Classical Heisenberg spins on the diamond chain, with J₁, J₁′, J₂′ and J₃

The infinite diamond chain has sites (0,1) of type A and (1,0), (1,2) of type B, repeated with period (2,0), with metric R² = 3x² + y². Each site has a classical unit vector S in three dimensions, and H = Σ J Sᵢ·Sⱼ, counting each pair once, with couplings labelled by symmetry class.

class | R² | example | pairs per site
1 | 4 | (0,1) to (1,0), A–B | 4/3
1′ | 4 | (1,0) to (1,2), B–B | 1/3
2′ | 12 | (0,1) to (2,1), A–A | 1/3
3 | 16 | (−1,0) to (1,2), B–B | 2/3

Bound the ground-state energy per site, E₀, for (J₁, J₁′, J₂′, J₃) = (12, 4, 2, 7), (−6, 2, −1, 1), (10, 6, 4, 3) and (−5, −3, 1, 1).

Decimal bounds are rounded outwards (lower ones down, upper ones up). Gaps come from the printed bounds.

The Luttinger–Tisza method relaxes |S| = 1 on every site to ⟨|S|²⟩ = 1 on average. The energy is then a quadratic form in Fourier modes, so E₀ ≥ min λ(k), where λ is the lowest eigenvalue of Λ = ½ Σ J e^(ik·r), summed over the separations r from one sublattice to another. Here k·r = ux, and the sublattices are those of (0,1), (1,0) and (1,2). The nonzero upper entries are
Λ₁₁ = J₂′ cos 2u
Λ₁₂ = Λ₁₃ = J₁ cos u
Λ₂₃ = (1/2)J₁′ + J₃ cos 2u

Symmetric points of the zone, with some exact eigenvalues, are:
k₁ = 0°: (−J₁′ − 2J₃)/2, and two more
k₂ = 90°: −J₂′, (J₁′ − 2J₃)/2, (2J₃ − J₁′)/2

For (12, 4, 2, 7), in terms of each class's mean C = ⟨Sᵢ·Sⱼ⟩, the energy per site is E = 16C₁ + (4/3)C₁′ + (2/3)C₂′ + (14/3)C₃ ≥ −68/3. A squared sum of the spins a, b, c, … of a cluster is never negative, and averaging it over the cluster's symmetry images constrains these means. Brackets give the classes of its pairs. Elaborate squares can do better than simple ones, but are listed only where they match the best bound from λ.
On the straight row a (−1,0), b (0,1), c (1,2) [ab, bc in class 1; ac in 3], ⟨|a + 2b + c|²⟩ = 6 + 8C₁ + 2C₃, so L₁ = 3 + 4C₁ + C₃ ≥ 0.
On the rhombus a (1,0), b (0,1), c (2,1), d (1,2) [ab, ac, bd, cd in 1; ad in 1′; bc in 2′], ⟨|a + b + c + d|²⟩ = 4 + 8C₁ + 2C₁′ + 2C₂′, so L₂ = 2 + 4C₁ + C₁′ + C₂′ ≥ 0.
On the sites of L₁, L₃ = ⟨|a + b + c|²⟩ = 3 + 4C₁ + 2C₃ ≥ 0. So E + 34/3 = (2/3)L₁ + (4/3)L₂ + 2L₃ + (2/3)(1 − C₂′) ≥ 0.
In floating point, λ = −11.8277, −5 at the symmetric points. The least found is −11.8277, at k₁. That is weaker than the bound so far. The eigenvector at 0° would need |S|² = (1.80, 0.60, 0.60) on the sublattices.
Lyons and Kaplan fix ⟨|S|²⟩ on each type of site, so a shift of Λ’s diagonal that sums to zero costs unit spins nothing. Adding 167/50 on A and −167/100 on B lifts the least λ to −10.6735, at k = 15.7°. A grid of N steps along each reciprocal period misses at most B(2π/N)²/8, where B sums bounds on Λ's second derivatives in those phases. With B = 10, the grid N = 8192 (refined only where needed, in interval arithmetic) has the least λ = −10.6735, and so proves E₀ ≥ −10.6736.
Coplanar spins at azimuth k·r + φ on the site at r (one φ for each sublattice), with k = 0°, φ = (0°, −131.8°, 131.8°), all at polar angle 90° (as whenever none is given), have C = (−0.66653, −0.11147, 1, −0.11147) and E ≤ −10.6666. Noncoplanar spins with k = 164.3°, φ = (0°, 0°, 0°) and polar angles (90°, 137.1°, 42.9°) have C = (−0.65532, −0.07324, 0.85355, −0.14110) and E ≤ −10.6722. So −10.6736 ≤ E₀ ≤ −10.6722. Relative to the size of the upper bound, the gaps were 112% (bonds), 6.2% (squares) and 0.013% (Lyons–Kaplan).

For (−6, 2, −1, 1), E = −8C₁ + (2/3)C₁′ − (1/3)C₂′ + (2/3)C₃ ≥ −29/3.
On the sites of L₁, ⟨|2b − a − c|²⟩ = 6 − 8C₁ + 2C₃, so L₄ = 3 − 4C₁ + C₃ ≥ 0.
On (1,0), (0,1), (1,2) [ab, bc in 1; ac in 1′], ⟨|2b − a − c|²⟩ = 6 − 8C₁ + 2C₁′, so L₅ = 3 − 4C₁ + C₁′ ≥ 0. So E + 7 = (2/3)L₄ + (2/3)L₅ + (8/3)(1 − C₁) + (1/3)(1 − C₂′) ≥ 0.
Here λ = −8.1168, 0 at the symmetric points. The least found is −8.1168, at k₁. That is weaker than the bound so far. The eigenvector at 0° would need |S|² = (1.76, 0.62, 0.62) on the sublattices.
Adding 6 on A and −3 on B lifts the least λ to −7, at k₁.
Collinear spins with k = 0°, φ = (0°, 0°, 0°) have C = (1, 1, 1, 1) and E = −7. So E₀ = −7. The gaps were 38% (bonds) and 0 (squares).

For (10, 6, 4, 3), E = (40/3)C₁ + 2C₁′ + (4/3)C₂′ + 2C₃ ≥ −56/3. Better, E + 26/3 = (2/3)L₁ + 2L₂ + (2/3)L₃ + (2/3)(1 − C₂′) ≥ 0.
Here λ = −9.1774, −4 at the symmetric points. The least found is −9.1775, at k = 4.1°. That is weaker than the bound so far. The eigenvector there would need |S|² = (1.6066, 0.6967, 0.6967) on the sublattices.
Adding 40/9 on A and −20/9 on B lifts the least λ to −74/9, at k₁. With B = 9, the grid N = 8192 has the least λ = −74/9, and so proves E₀ ≥ −8.2223.
Coplanar spins with k = 0°, φ = (0°, −146.4°, 146.4°) have C = (−0.832921, 0.387516, 1, 0.387516) and E ≤ −8.2222. So −8.2223 ≤ E₀ ≤ −8.2222. The gaps were 127% (bonds), 5.4% (squares) and 0.0012% (Lyons–Kaplan, all from the grid and rounding).

For (−5, −3, 1, 1), E = −(20/3)C₁ − C₁′ + (1/3)C₂′ + (2/3)C₃ ≥ −26/3.
On (1,0), (0,1), (2,1) [ab, ac in 1; bc in 2′], ⟨|b + c − 2a|²⟩ = 6 − 8C₁ + 2C₂′, so L₆ = 3 − 4C₁ + C₂′ ≥ 0. So E + 20/3 = (2/3)L₄ + (1/3)L₆ + (8/3)(1 − C₁) + (1 − C₁′) ≥ 0.
Here λ = −6.8607, −5/2 at the symmetric points. The least found is −6.8607, at k₁. That is weaker than the bound so far. The eigenvector at 0° would need |S|² = (1.34, 0.83, 0.83) on the sublattices.
Adding 7/3 on A and −7/6 on B lifts the least λ to −20/3, at k₁.
Collinear spins with k = 0°, φ = (0°, 0°, 0°) have C = (1, 1, 1, 1) and E = −20/3. So E₀ = −20/3. The gaps were 30% (bonds) and 0 (squares).